Ising model on the breathing square lattice, with J₁, J₂, J₄, J₅ and J₆

The infinite breathing square lattice has sites (0,0), (3,0), (0,3), (3,3), repeated with periods (7,0) and (0,7), with metric R² = x² + y². Each site has a spin σ = ±1, and H = Σ J σᵢσⱼ, counting each pair once, with couplings labelled by symmetry class.

class | R² | example | pairs per site
1 | 9 | (0,0) to (3,0) | 1
2 | 16 | (−4,0) to (0,0) | 1
4 | 25 | (−4,0) to (0,3) | 1
5 | 32 | (−4,−4) to (0,0) | 1/2
6 | 49 | (0,0) to (7,0) | 2

Bound the ground-state energy per site, E₀, for (J₁, J₂, J₄, J₅, J₆) = (−3, −2, −2, 2, 1), (3, −1, −1, 1, 1), (−5, 2, −1, −1, 1) and (−8, −5, 1, 2, 2).

With spatial averages C = ⟨σᵢσⱼ⟩, the energy per site is E = J₁C₁ + J₂C₂ + J₄C₄ + (1/2)J₅C₅ + 2J₆C₆. An inequality that holds in every state of a small cluster can be averaged over all the cluster's symmetry images. That makes it a linear constraint on these moments in any configuration, periodic or not. Below, a, b, c, … are the values on a cluster's sites, in order, and brackets give the classes of their pairs. Each step adds a constraint that the last optimum violates, and minimizes E again. The steps were picked from a wider search, with the final certificate known.

For (−3, −2, −2, 2, 1), E = −3C₁ − 2C₂ − 2C₄ + C₅ + 2C₆. Term by term, E ≥ −10 at the moments (C₁, C₂, C₄, C₅, C₆) = (1, 1, 1, −1, −1).
On the straight row a (−4,0), b (0,0), c (3,0) [bc in class 1; ab in 2; ac in 6], ⟨(a−b+c)²⟩ = 3 − 2C₁ − 2C₂ + 2C₆ ≥ 1, as the sum is odd, so L₁ = 1 − C₁ − C₂ + C₆ ≥ 0. It was −2 at the last optimum; now linear programming gives E ≥ −6 at (1, 1, 1, −1, 1).
On the triangle a (0,−4), b (−4,0), c (3,0) [ac in 4; ab in 5; bc in 6], (a+b−c)² ≥ 1 gives L₂ = 1 − C₄ + C₅ − C₆ ≥ 0. It was −2, but (1, −1, 1, −1, −1) still reaches −6.
On (−4,0), (0,0), (0,3) [bc in 1; ab in 2; ac in 4], (a+b−c)² ≥ 1 gives L₃ = 1 − C₁ + C₂ − C₄ ≥ 0. It was −2; now E ≥ −5 at (0, 0, 1, −1, −1).
The certificate is E + 5 = (5/2)L₁ + (1/2)L₂ + (1/2)L₃ + (1 − C₄) + (1/2)(1 + C₅), in which no term is negative. From above, a search of periodic cells suggests σ = −1 only where 3x + y ≡ 0, 5, 9, 10 mod 14 (8-site cell). Per cell 4 of 8, 4 of 8, 0 of 8, 4 of 4 and 16 of 16 pairs are antiparallel, which matches the optimum, so E₀ = −5.
Relative to the ordering energy (a uniformly random configuration’s energy minus this one’s), 5, the gap went 100%, 20%, 20%, 0, and dropping one constraint reopens it to 100% (L₁), 20% (L₂) or 20% (L₃). For general couplings the multipliers are (−J₁ − J₂)/2 on L₁, (−J₁ − J₂ − 4J₆)/2 on L₂, (J₂ − J₁)/2 on L₃, J₁ − J₄ + 2J₆ on (1 − C₄) and (J₁ + J₂ + J₅ + 4J₆)/2 on (1 + C₅). Varying J₆ alone, the proof holds for 3/4 ≤ J₆ ≤ 5/4. Below 3/4 the structure is beaten by σ = +1 everywhere, with moments (1, 1, 1, 1, 1).

For (3, −1, −1, 1, 1), E = 3C₁ − C₂ − C₄ + (1/2)C₅ + 2C₆. With L₁ to L₃, E ≥ −15/2 at (−1, 1, 1, −1, −1).
On the sites of L₃, (b+c−a)² ≥ 1 gives L₄ = 1 + C₁ − C₂ − C₄ ≥ 0. It was −2; now E ≥ −11/2 at (−1, 1, −1, −1, −1).
On (0,−4), (−4,0), (0,0) [ac, bc in 2; ab in 5], (a+b−c)² ≥ 1 gives L₅ = 1 − 2C₂ + C₅ ≥ 0. It was −2, but (−1, 0, 0, −1, −1) still reaches −11/2.
On the sites of L₁, (a+b+c)² ≥ 1 gives L₆ = 1 + C₁ + C₂ + C₆ ≥ 0. It was −1; now E ≥ −9/2 at (−1, 1, −1, 1, −1).
The certificate is E + 9/2 = L₄ + (1/2)L₅ + L₆ + (1 + C₁) + (1 + C₆). Take σ = −1 only where x + y ≡ 0 mod 2 (8-site cell). Per cell 8 of 8, 0 of 8, 8 of 8, 0 of 4 and 16 of 16 pairs are antiparallel, which matches the optimum, so E₀ = −9/2.
Relative to the ordering energy, 9/2, the gap went 67%, 22%, 22%, 0, and dropping one constraint reopens it to 44% (L₄), 22% (L₅) or 22% (L₆). The simpler choice of σ = −1 only where x + y ≡ 3 mod 7 (4-site cell) has moments (−1, −1, 1, 1, 1), so the certificate's nonzero terms are L₅ = 4 and 1 + C₆ = 2, and it lies (1/2)·4 + 2 = 4 above the lower bound.

For (−5, 2, −1, −1, 1), E = −5C₁ + 2C₂ − C₄ − (1/2)C₅ + 2C₆. With L₁ to L₆, E ≥ −17/2 at (1, −1, −1, 1, −1).
The certificate is E + 17/2 = L₃ + 4(1 − C₁) + (1 + C₂) + (1/2)(1 − C₅) + 2(1 + C₆). Take σ = −1 only where x + y ≡ 0, 3, 6 mod 14 (8-site cell). Per cell 0 of 8, 8 of 8, 8 of 8, 0 of 4 and 16 of 16 pairs are antiparallel, which matches the optimum, so E₀ = −17/2.
Relative to the ordering energy, 17/2, dropping one constraint reopens the gap to 24% (L₃). As C₄ = −1 − L₃ + (1 − C₁) + (1 + C₂), and C₄ ≥ −1 always, any configuration within ε of E₀ has −1 ≤ C₄ ≤ −1 + ε.

For (−8, −5, 1, 2, 2), E = −8C₁ − 5C₂ + C₄ + C₅ + 4C₆. With L₁ to L₆, E ≥ −10 at (1, 0, −1, −1, 0).
On the sites of L₃, (a−b+c)² ≥ 1 gives L₇ = 1 − C₁ − C₂ + C₄ ≥ 0. It was −1; now E ≥ −9 at (1, 0, 0, −1, 0).
The certificate is E + 9 = 4L₁ + L₇ + 3(1 − C₁) + (1 + C₅). Take σ = −1 only where y ≡ 0, 3 mod 14 (8-site cell). Per cell 0 of 8, 4 of 8, 4 of 8, 4 of 4 and 8 of 16 pairs are antiparallel, which matches the optimum, so E₀ = −9.
Relative to the ordering energy, 9, the gap went 11%, 0, and dropping one constraint reopens it to 67% (L₁) or 11% (L₇). For general couplings the multipliers are 2J₆ on L₁, (−J₂ − J₄ − 2J₆)/2 on L₅, J₄ on L₇, −J₁ − J₄ − 2J₆ on (1 − C₁) and (J₂ + J₄ + J₅ + 2J₆)/2 on (1 + C₅). Varying J₄ alone, the proof holds for 0 ≤ J₄ ≤ 1.

The searches whose results were kept took under 0.01 s, with candidate clusters and inequalities already listed.